Certified bond orders and spin densities of an acyclic C₁₂H₁₄ non-Kekulé diradical in the Hubbard model

The molecule is C₁₂H₁₄, with the SMILES [CH2]C=C(C=CC=CC=C)C([CH2])=C. Its 12 carbons, numbered in that order, have one π orbital each, and the 11 bonds are 1–2–…–9, 10–11, 3–10 and 10–12. The Hamiltonian is H = −t Σ hᵢⱼ + U Σ nᵢ↑nᵢ↓, where hᵢⱼ = Σσ (c†ᵢσ cⱼσ + h.c.) hops along a bond. Here t = 1 and U = 1.5, so energies are in units of t.

Consider the lowest state of this finite lattice model with 12 π electrons and total spin S = Sᶻ = 1, or the equal mixture if there are several. We bound its expectation values of 12 local operators X, such as h₁₂, Sᶻ₁₁, n₁₁↑n₁₁↓ and S₁·S₂. A bond's order is ⟨hᵢⱼ⟩/2.

Bounds are rounded outwards (lower ones down, upper ones up). Ratios and percentages come from the printed numbers.

The Hückel levels are ±2.132, ±1.764, ±1.301, ±1.140, ±0.595 and 0 (twice), so 12 free electrons leave an open shell, with two in the two orbitals at 0. A Lanczos vector of spin 1 over 627,264 determinants shows that the lowest triplet has ⟨H⟩ ≤ −10.1764, against −9.7415 for the best determinant found, a correlation energy of 0.4349. So that triplet's ⟨X⟩ lies between the least and greatest values over all moments that obey its ceiling on ⟨H⟩, make ⟨A†B⟩ a positive semidefinite matrix, and have ⟨A†Z⟩ = 0 for Z = Σnᵢ − 12 and the total Sᶻ − 1 and S⁺. They are also invariant under particle–hole conjugation and the symmetry (11↔12). A and B run over 1, cᵢσ, nᵢ, nᵢ↑nᵢ↓, cᵢ↑cᵢ↓ and the spins Sᵢ and the families below, together with adjoints, spin-rotated images and i ↔ j.

level | added | moments | ⟨H⟩ ≥ | room under the ceiling | room/correlation energy | seconds for all X
1 | nᵢ↓cᵢ↑ on the 12 atoms | 636 | −10.4745 | 0.2981 | 69% | 9.2
2 | Sᶻᵢcⱼ↑ + S⁻ᵢcⱼ↓ on the 11 bonds | 1194 | −10.3059 | 0.1295 | 30% | 42
3 | c†ᵢσ cⱼσ′ and cᵢσ cⱼσ′ on the 11 bonds | 1955 | −10.2938 | 0.1174 | 27% | 130
4 | stationarity conditions, ⟨[H, A†B]⟩ = 0, true of any eigenstate, for A and B of the form cᵢ↑ or nᵢ↓cᵢ↑ | 2097 | −10.2884 | 0.1120 | 26% | 270

Each end of each interval on ⟨X⟩ has its own verified certificate.

X | free electrons | level 1 | level 2 | level 3 | level 4 | symmetry-averaged trial state
h₁₂ | 1.695 | [0.71, 1.96] | [1.08, 1.89] | [1.115, 1.879] | [1.283, 1.758] | 1.619
h₂₃ | 0.975 | [0.25, 1.59] | [0.47, 1.40] | [0.497, 1.377] | [0.701, 1.183] | 0.933
h₃₄ | 1.244 | [0.35, 1.69] | [0.66, 1.56] | [0.698, 1.547] | [0.861, 1.407] | 1.183
h₃,₁₀ | 0.782 | [0.13, 1.41] | [0.37, 1.24] | [0.395, 1.213] | [0.619, 0.999] | 0.802
h₄₅ | 1.287 | [0.45, 1.79] | [0.74, 1.65] | [0.780, 1.632] | [0.937, 1.500] | 1.264
h₁₂ − h₃,₁₀ | 0.913 | [−0.20, 1.55] | [0.17, 1.31] | [0.213, 1.279] | [0.472, 1.035] | 0.817
Sᶻ₁₀ | 0.000 | [−0.26, 0.23] | [−0.22, 0.13] | [−0.168, 0.110] | [−0.101, 0.004] | −0.061
Sᶻ₁₁ | 0.273 | [−0.03, 0.44] | [0.14, 0.40] | [0.163, 0.388] | [0.200, 0.343] | 0.310
n₁₀↑n₁₀↓ | 0.250 | [0.09, 0.34] | [0.133, 0.276] | [0.136, 0.272] | [0.181, 0.230] | 0.204
n₁₁↑n₁₁↓ | 0.176 | [0.029, 0.224] | [0.062, 0.182] | [0.065, 0.179] | [0.096, 0.148] | 0.119
S₁·S₂ | −0.269 | [−0.66, 0.66] | [−0.54, −0.16] | [−0.525, −0.178] | [−0.434, −0.255] | −0.376
S₃·S₁₀ | −0.057 | [−0.60, 0.60] | [−0.28, 0.05] | [−0.247, 0.035] | [−0.214, 0.018] | −0.087

Level 2 proves that bond 1–2 has a higher order than 3–10. Level 4 proves that the interaction lowers ⟨n₁₁↑n₁₁↓⟩. No level proves that the interaction lowers ⟨S₁·S₂⟩ or that the spin density on atom 10 is negative, as in the trial state. Subtracting level 4's intervals of h₁₂ and h₃,₁₀ would give [0.284, 1.139], 1.52 times as wide as bounding the difference itself. Stationarity narrows the intervals by 18% for S₃·S₁₀ up to 64% for n₁₀↑n₁₀↓.

A worse trial state raises the ceiling. At level 3 the interval for h₃,₁₀ then grows like this:

ceiling raised by | room | interval | width/√room
0 | 0.1174 | [0.395, 1.213] | 2.4
0.1 | 0.2174 | [0.238, 1.343] | 2.4
0.4 | 0.5174 | [−0.090, 1.583] | 2.3
2 | 2.1174 | [−1.041, 1.988] | 2.1

From the first row to the third, the width goes as the room to the power 0.48, near the ½ expected if the least energy at fixed ⟨X⟩ is quadratic in ⟨X⟩.